Ground-state bootstrap of three planar rotors with gear-like coupling

The angles φⱼ have period 2π, and nⱼ = −i ∂/∂φⱼ has no cut-off. H = 2n₁² + n₂² + 0.5n₃² + V, with
  V = −6 cos(φ₂ + φ₃) − 4 cos 3φ₁ − 6 cos(2φ₁ + φ₂) − 4 cos 3φ₂ − 4 cos 3φ₃.
Bound the ground energy E₀ on both sides.

Bounds are rounded outwards (lower ones down, upper ones up). Gaps and growth factors come from the printed numbers.

The ground state is invariant under (φ₁, φ₂, φ₃) → (−φ₁, −φ₂, −φ₃). For an angle θ, write i[H, θ] = 2κm with [θ, m] = i, and V′ = i[m, V]. The stationarity of m sin tθ is the recursion 2κt⟨m cos tθ m⟩ = ⟨V′ sin tθ⟩ − ½κt³⟨cos tθ⟩. For instance, at t = 1:
  θ = 3φ₁: κ = 18, m = (1/3)n₁, V′ = 4 sin 3φ₁ + 4 sin(2φ₁ + φ₂)
    ⟨m cos θ m⟩ = (2 + 2⟨cos(φ₁ − φ₂)⟩ − 9⟨cos 3φ₁⟩ − 2⟨cos 6φ₁⟩ − 2⟨cos(5φ₁ + φ₂)⟩)/36
  θ = 2φ₁ + φ₂: κ = 9, m = (4n₁ + n₂)/9, V′ = (2 sin(φ₂ + φ₃) + 16 sin 3φ₁ + 18 sin(2φ₁ + φ₂) + 4 sin 3φ₂)/3
    ⟨m cos θ m⟩ = (18 + 16⟨cos(φ₁ − φ₂)⟩ − 27⟨cos(2φ₁ + φ₂)⟩ + 2⟨cos(2φ₁ − φ₃)⟩ + 4⟨cos(2φ₁ − 2φ₂)⟩ − 2⟨cos(2φ₁ + 2φ₂ + φ₃)⟩ − 16⟨cos(5φ₁ + φ₂)⟩ − 18⟨cos(4φ₁ + 2φ₂)⟩ − 4⟨cos(2φ₁ + 4φ₂)⟩)/108
  θ = 3φ₂: κ = 9, m = (1/3)n₂, V′ = 2 sin(φ₂ + φ₃) + 2 sin(2φ₁ + φ₂) + 4 sin 3φ₂
    ⟨m cos θ m⟩ = (4 − 9⟨cos 3φ₂⟩ + 2⟨cos(2φ₂ − φ₃)⟩ + 2⟨cos(2φ₁ − 2φ₂)⟩ − 2⟨cos(4φ₂ + φ₃)⟩ − 2⟨cos(2φ₁ + 4φ₂)⟩ − 4⟨cos 6φ₂⟩)/36

For a real periodic F, H is the local energy ε = (H exp F)/exp F plus a positive form in the operators ∂ⱼ − ∂ⱼF. Take
  F = 0.5 cos(φ₂ + φ₃) + 0.2 cos 3φ₁ + 0.3 cos(2φ₁ + φ₂) + 0.3 cos 3φ₂ + 0.5 cos 3φ₃
  ∂₁F = −0.6 sin 3φ₁ − 0.6 sin(2φ₁ + φ₂)
  ∂₂F = −0.5 sin(φ₂ + φ₃) − 0.3 sin(2φ₁ + φ₂) − 0.9 sin 3φ₂
  ∂₃F = −0.5 sin(φ₂ + φ₃) − 1.5 sin 3φ₃
  ε = −1.92 − 0.72 cos(φ₁ − φ₂) − 5.25 cos(φ₂ + φ₃) − 0.4 cos 3φ₁ − 3.3 cos(2φ₁ + φ₂) − 0.15 cos(2φ₁ − φ₃) − 1.3 cos 3φ₂ − 0.45 cos(2φ₂ − φ₃) − 0.375 cos(φ₂ − 2φ₃) − 1.75 cos 3φ₃ − 0.27 cos(2φ₁ − 2φ₂) + 0.1875 cos(2φ₂ + 2φ₃) + 0.15 cos(2φ₁ + 2φ₂ + φ₃) + 0.45 cos(4φ₂ + φ₃) + 0.375 cos(φ₂ + 4φ₃) + 0.36 cos 6φ₁ + 0.72 cos(5φ₁ + φ₂) + 0.405 cos(4φ₁ + 2φ₂) + 0.27 cos(2φ₁ + 4φ₂) + 0.405 cos 6φ₂ + 0.5625 cos 6φ₃
A sum of squares proves ε ≥ −13.1, so E₀ ≥ −13.1.

At level L, an operator O combines products of up to L of V's exponentials, and of up to L − 1 with one nⱼ. Every state has ⟨O†O⟩ ≥ 0, and the ground state is stationary and has ⟨O†[H, O]⟩ ≥ 0 too. The least and greatest ⟨H⟩ that they allow bound E₀, by exactly checked semidefinite duals. The gap is from the lower bound to the best trial energy, relative to the energy gained from V, −E₀ ≈ 10.1.

L | operators | lower, from ⟨O†O⟩ alone | lower | upper | gap | seconds
1 | 14 | −12.49 | −11.73 | none | 0.16 | 0.1
2 | 94 | −10.197 | −10.158 | 0.35 | 0.0043 | 74

Trial states give E₀ ≤ −9.99 (a product state) and E₀ ≤ −10.115 (all |nⱼ| ≤ 13). With constraints left out at level 2:

restriction | lower | distance from the best trial energy grows by
no product of two exponentials | −10.40 | ×6.6
no new operator uses 3φ₂ | −10.206 | ×2.1
no new operator uses 3φ₃ | −10.216 | ×2.3

The constraints bound other means too. The last two columns are uncertified.

mean of | certified at level 2, with ⟨H⟩ ≤ the trial energy | an optimum of ⟨O†O⟩ ≥ 0 at level 1 | product state
cos(2φ₁ + φ₂) | [0.625, 0.678] | 0.67 | 0.64
cos(φ₂ + φ₃) | [0.884, 0.899] | 0.88 | 0.89

Second-order perturbation theory gives −17.11, which is provably too low. The harmonic approximation min V + ½Σω, with min V ≈ −24 and ω ≈ 6.37, 9.48, 15.74, gives −8.205, which is provably too high.